Confining the equilibrium size of ¹Σg⁺ in two electrons on charges 1, 3/4 and 1 (line)

Two electrons move in the continuum around fixed point charges: X(1), X(2) and X(3) lie on a line in that order, with spacing R. In atomic units Ĥ = h₁ + h₂ + 1/r₁₂ + C/R, with h = −∇²/2 − 1/r_X(1) − (3/4)/r_X(2) − 1/r_X(3). Here C/R is the centres' exact repulsion, so C is 2·(3/4)/1 + 1/2 = 2. The point group is D∞h, of whose rotations about the z axis only multiples of 45° are used to sort the states. E(R) is the lowest level in ¹Σg⁺ (totally symmetric). Where is its minimum, with the shape held fixed?

Bounds are rounded outwards (lower ones down, upper ones up), and each chord's constant term comes from its rounded slope. Gaps and percentages come from the printed numbers, and the gaps are rounded up.

At each size, h is replaced by certified lower bounds on its levels, and 1/r₁₂ by the smaller (Q r₁₂ Q)⁻¹ on a set Q of orbital pairs. That is Bazley's lower bound on E, and it also gives a ρ below the next level. A normalized ψ of K correlated Gaussians gives the upper bound λ, with residual r = (Ĥ − λ)ψ. For a shift c that makes Ĥ + c positive, (Ĥ − E)(Ĥ − ρ)/(Ĥ + c) ≥ 0. This weighted form of Temple's inequality puts E within the gap μ(ρ + c)/(ρ − λ) of λ, for a certified μ ≥ ⟨r|(Ĥ + c)⁻¹|r⟩, rounded up far enough to cover the rounding of λ. An uncertified scan with a small basis locates the well and guides the choice of sizes. At R = 1.47, where ρ = −0.492 and c = 3.34:

K | λ | weighted gap
8 | −1.1456 | 0.0129·2.848/0.6536 ≤ 0.0563
16 | −1.15038 | 0.00218·2.848/0.65838 ≤ 0.00944
32 | −1.15114 | 0.000351·2.848/0.65914 ≤ 0.00152
64 | −1.151266 | 2.71×10⁻⁵·2.848/0.659266 ≤ 0.000118
128 | −1.15127574 | 1.93×10⁻⁶·2.848/0.65927574 ≤ 0.00000834
256 | −1.15127630 | 2.69×10⁻⁷·2.848/0.65927630 ≤ 0.00000117

The well's lowest upper bound is U = −1.15127630, at R = 1.47. Other sizes, each with its own c, can do with fewer Gaussians where they lie well above that:

R | Bazley | ρ | K | λ | weighted gap | best lower bound L | seconds
0.4 | 0.4876 | 1.821 | 8 | 0.5374 | 0.0103·6.621/1.2836 ≤ 0.0532 | 0.4876 | 5.3
0.95 | −1.0694 | −0.176 | 16 | −1.04167 | 0.00227·3.619/0.86567 ≤ 0.00949 | −1.05116 | 5.2
1.31 | −1.1644 | −0.432 | 64 | −1.145002 | 2.61×10⁻⁵·3.142/0.713002 ≤ 0.000116 | −1.145118 | 9.2
1.425 | −1.1686 | −0.477 | 128 | −1.15076917 | 2.05×10⁻⁶·3.02/0.67376917 ≤ 0.00000919 | −1.15077836 | 18
1.46 | −1.1675 | −0.489 | 256 | −1.15123387 | 2.66×10⁻⁷·2.842/0.66223387 ≤ 0.00000115 | −1.15123502 | 61
1.469 | −1.1672 | −0.491 | 256 | −1.15127375 | 3.06×10⁻⁷·2.848/0.66027375 ≤ 0.00000132 | −1.15127507 | 56
1.47 | −1.1681 | −0.492 | 256 | −1.15127630 | 2.69×10⁻⁷·2.848/0.65927630 ≤ 0.00000117 | −1.15127747 | 64
1.484 | −1.1686 | −0.497 | 256 | −1.15127316 | 2.71×10⁻⁷·2.856/0.65427316 ≤ 0.00000119 | −1.15127435 | 64
1.495 | −1.1668 | −0.500 | 256 | −1.15122164 | 3.34×10⁻⁷·2.863/0.65122164 ≤ 0.00000147 | −1.15122311 | 64
1.53 | −1.1658 | −0.510 | 128 | −1.15079075 | 2.21×10⁻⁶·2.883/0.64079075 ≤ 0.00000995 | −1.15080070 | 21
1.65 | −1.1595 | −0.570 | 64 | −1.146794 | 3.04×10⁻⁵·2.638/0.576794 ≤ 0.000140 | −1.146934 | 8.7
2.05 | −1.1273 | −0.714 | 32 | −1.11923 | 0.000371·2.371/0.40523 ≤ 0.00218 | −1.12141 | 6.8
3.2 | −1.0463 | −0.826 | 8 | −1.0401 | 0.00830·2.289/0.2141 ≤ 0.0888 | −1.0463 | 5.7
6 | −1.0169 | −0.835 | 8 | −1.0020 | 0.00144·2.472/0.1670 ≤ 0.0214 | −1.0169 | 14
11 | −1.0010 | −0.807 | 8 | −0.99990 | 0.000663·2.652/0.19290 ≤ 0.00912 | −1.0010 | 5.5
21 | −1.0018 | −0.795 | 8 | −0.99974 | 0.000655·2.75/0.20474 ≤ 0.00880 | −1.0018 | 5.9

Scaling lengths by R turns R²Ĥ into a kinetic energy plus R times a fixed potential, so R²E is concave and lies above its chords. Between sizes a and b, R²(E − U) is therefore at least its own chord less |U|(R − a)(b − R). Give each size with L > U the reach w = R√((L − U)/|U|), rounded down. By Cauchy–Schwarz, E stays above U between two sizes whose reaches add up to more than the step between them:

R | L − U | w | w + next w, against the step
0.4 | 1.63887630 | 0.477 | 0.757 > 0.55
0.95 | 0.10011630 | 0.28 | 0.3758 > 0.36
1.31 | 0.00615830 | 0.0958 | 0.1254 > 0.115
1.425 | 0.00049794 | 0.0296 | 0.03834 > 0.035
1.46 | 0.00004128 | 0.00874 | 0.01025 > 0.009
1.469 | 0.00000123 | 0.00151 | —
1.47 | −0.00000117 | no reach | —
1.484 | 0.00000195 | 0.00193 | 0.01203 > 0.011
1.495 | 0.00005319 | 0.0101 | 0.0411 > 0.035
1.53 | 0.00047560 | 0.031 | 0.132 > 0.12
1.65 | 0.00434230 | 0.101 | 0.431 > 0.4
2.05 | 0.02986630 | 0.33 | 1.296 > 1.15
3.2 | 0.10497630 | 0.966 | 3.006 > 2.8
6 | 0.13437630 | 2.04 | 6.01 > 5
11 | 0.15027630 | 3.97 | 11.53 > 10
21 | 0.14947630 | 7.56 | —

For small R, uniting the centres and dropping the electrons' repulsion (1s², charge 11/4) gives E ≥ −7.5625 + 2/R, which is at least −0.90 up to R = 0.3. Its reach there is 0.14, and 0.617 > 0.1 joins it to R = 0.4. For large R, the lowest level of h is above −0.5598 at R = 21 and never falls on stretching (Lieb and Simon), so from there on E ≥ −1.1196 > U. Over all R, then, E is lowest between R = 1.469 and 1.484 (±0.51%). The chords there, rounded down to R²E ≥ 2.49371640 − 3.38878360R and 2.51076731 − 3.40038286R, keep E above −1.1512775 and −1.1513018, so that minimum is in [−1.1513018, −1.15127630]. The minimum is between 0.15127630 and 0.1513018 below separated centres with one 1s electron on a charge 1 and one 1s electron on another charge 1 (−1/2 − 1/2 = −1), a depth known to ±0.0084%. Other ways of breaking up, or of changing shape, may lie lower. Bazley's bounds alone first exceed U at R = 0.95 and 2.05, going outwards.